Lower bounds from smaller clusters, for a biexciton on an ionized donor with hole mass 3 and electron mass 1 in a plane

Five point charges move in a continuous plane, with H = Σ pᵢ²/2mᵢ + Σᵢ<ⱼ qᵢqⱼ/rᵢⱼ and ħ = 1. Particles 1 to 5 have charges +1, +1, +1, −1, −1 and masses ∞, 3, 3, 1, 1. E is the bottom of the spectrum, with identical particles symmetric in space. Labels such as 14 name groups of particles. Bound E by splitting H.

Bounds are rounded outwards (lower ones down, upper ones up), with each ν in the sums over pairs rounded down. Gaps, and percentages of them, come from the printed numbers.

If H is split into pieces, E is at least the sum of their ground energies. An attraction −g/r with kinetic energy νk²/2, where the momentum k is conjugate to the separation, has the ground energy −2g²/ν. An isolated pair has ν = 1/mᵢ + 1/mⱼ:
attracting pairs | g | ν | energy alone
14, 15 | 1 | 1 | −2
24, 25, 34, 35 | 1 | 4/3 | −1.5

Drop the repulsions (12, 13, 23, 45) and divide each particle's kinetic energy equally among its attractions. Rounded down, the pairs get ν₁₄ = ν₁₅ = 1/3; ν₂₄ = ν₂₅ = ν₃₄ = ν₃₅ = 0.5, so E ≥ −2[2 × 1/(1/3) + 4 × 1/0.5] = −28.000. Better, particle 2 gives 0.5 to 24 and 0.5 to 25; 3 gives 0.5 to 34 and 0.5 to 35; 4 gives 0.44 to 14, 0.28 to 24 and 0.28 to 34; 5 gives 0.44 to 15, 0.28 to 25 and 0.28 to 35. Then ν₁₄ = ν₁₅ = 0.44; ν₂₄ = ν₂₅ = ν₃₄ = ν₃₅ = 0.4466, and E ≥ −2[2 × 1/0.44 + 4 × 1/0.4466] ≥ −27.005.

Any combination Σcₙpₙ with cⱼ − cᵢ = 1 (and c₁ = 0) is conjugate to the separation of i and j. A semidefinite program picks
k₁₄ = 0.211p₂ + 0.211p₃ + p₄ + 0.101p₅, ν₁₄ = 0.572
k₁₅ = 0.211p₂ + 0.211p₃ + 0.101p₄ + p₅, ν₁₅ = 0.572
k₂₄ = −0.451p₂ + 0.041p₃ + 0.549p₄ − 0.077p₅, ν₂₄ = 0.686
k₂₅ = −0.451p₂ + 0.041p₃ − 0.077p₄ + 0.549p₅, ν₂₅ = 0.686
k₃₄ = 0.041p₂ − 0.451p₃ + 0.549p₄ − 0.077p₅, ν₃₄ = 0.686
k₃₅ = 0.041p₂ − 0.451p₃ − 0.077p₄ + 0.549p₅, ν₃₅ = 0.686
To three decimals, Σνk² is 0.332p₂² + 0.332p₃² + 0.999p₄² + 0.999p₅² − 0.001p₄·p₅, and twice the kinetic energy is 0.333p₂² + 0.333p₃² + p₄² + p₅². Unrounded, the latter minus the former is positive semidefinite. So E ≥ −2[2 × 1/0.572 + 4 × 1/0.686] ≥ −18.655.

A triple can also keep part of a repulsion. Each takes a positive part of the kinetic form, which fixes its three ν (rounded here, with their shares of the isolated values; the rest of each is spent in triples that lack that pair). Its energy is at least inf (hφ)/φ for its Hamiltonian h and any φ > 0 (Barta). Here log φ is a polynomial of 255 terms in compactified distances, and Bernstein expansions verify the infimum. With optimized shares:
145: potential −0.35/r₁₄ − 0.35/r₁₅ + 0.44/r₄₅, with ν₁₄ = 0.2319 (23%), ν₁₅ = 0.2319 (23%), ν₄₅ = 0.1656 (8.3%). Its pair 14 alone would have −1.056, and the triple is above −1.0730.
245 (and likewise 345): potential −0.2/r₂₄ − 0.2/r₂₅ + 0.28/r₄₅, with ν₂₄ = 0.1929 (14%), ν₂₅ = 0.1929 (14%), ν₄₅ = 0.0202 (1.0%). Its pair 24 alone would have −0.4147, and the triple is above −0.4195.
124 (and likewise 125, 134, 135): potential −0.325/r₁₄ − 0.45/r₂₄ + 0.5/r₁₂, with ν₁₄ = 0.2832 (28%), ν₂₄ = 0.4707 (35%), ν₁₂ = 0.0372 (11%). Its pair 24 alone would have −0.8604, and the triple is above −0.8787.
234 (and likewise 235): potential −0.35/r₂₄ − 0.35/r₃₄ + 0.5/r₂₃, with ν₂₄ = 0.3375 (25%), ν₃₄ = 0.3375 (25%), ν₂₃ = 0.0221 (3.3%). Its pair 24 alone would have −0.7259, and the triple is above −0.7320.
So E ≥ −1.0730 − 2 × 0.4195 − 4 × 0.8787 − 2 × 0.7320 ≥ −6.891.

From above, 300 correlated Gaussians give E ≤ −4.429, in ball arithmetic. Relative to that energy:
pieces | E ≥ | gap | seconds
pairs, equal shares | −28.000 | 532% | –
pairs, tuned shares | −27.005 | 510% | –
pairs, mixed momenta | −18.655 | 321% | 0.02
triples | −6.891 | 56% | 110
Thus −6.891 ≤ E ≤ −4.429, from the row for triples. Triples close 83% of the gap that pairs leave.

The rest is uncertified. The triples' own trial energies add up to −6.814, so up to about 3.1% of their gap comes from bounding them, and the rest from the splitting. With the repulsions dropped, the best triples would give about −17.5. In the Gaussian state the repulsion is 2.90 (12, 13), 1.08 (23) and 1.68 (45), or 40% of the pairs' gap of 14.226. Each triple's mean in that state exceeds its bound. The last column is the loss, relative to |E|, of the best splitting without that triple and its copies.
triple | mean | excess, over all copies | loss without it
145 | −0.7326 | 0.3404 | 8.6%
245 (×2) | −0.1259 | 0.5872 | 14%
124 (×4) | −0.6345 | 0.9768 | 97%
234 (×2) | −0.4534 | 0.5572 | 27%

The relaxations' optimal ⟨1/r⟩, beside the Gaussian state's:
pairs | coupling | pairs' optimum | triples' optimum | Gaussians
12, 13 | +1 | dropped | 1.3 | 1.45
14, 15 | −1 | 6.99 | 3.6 | 3.09
23 | +1 | dropped | 0.86 | 1.08
24, 25, 34, 35 | −1 | 5.83 | 2.7 | 2.09
45 | +1 | dropped | 0.88 | 1.68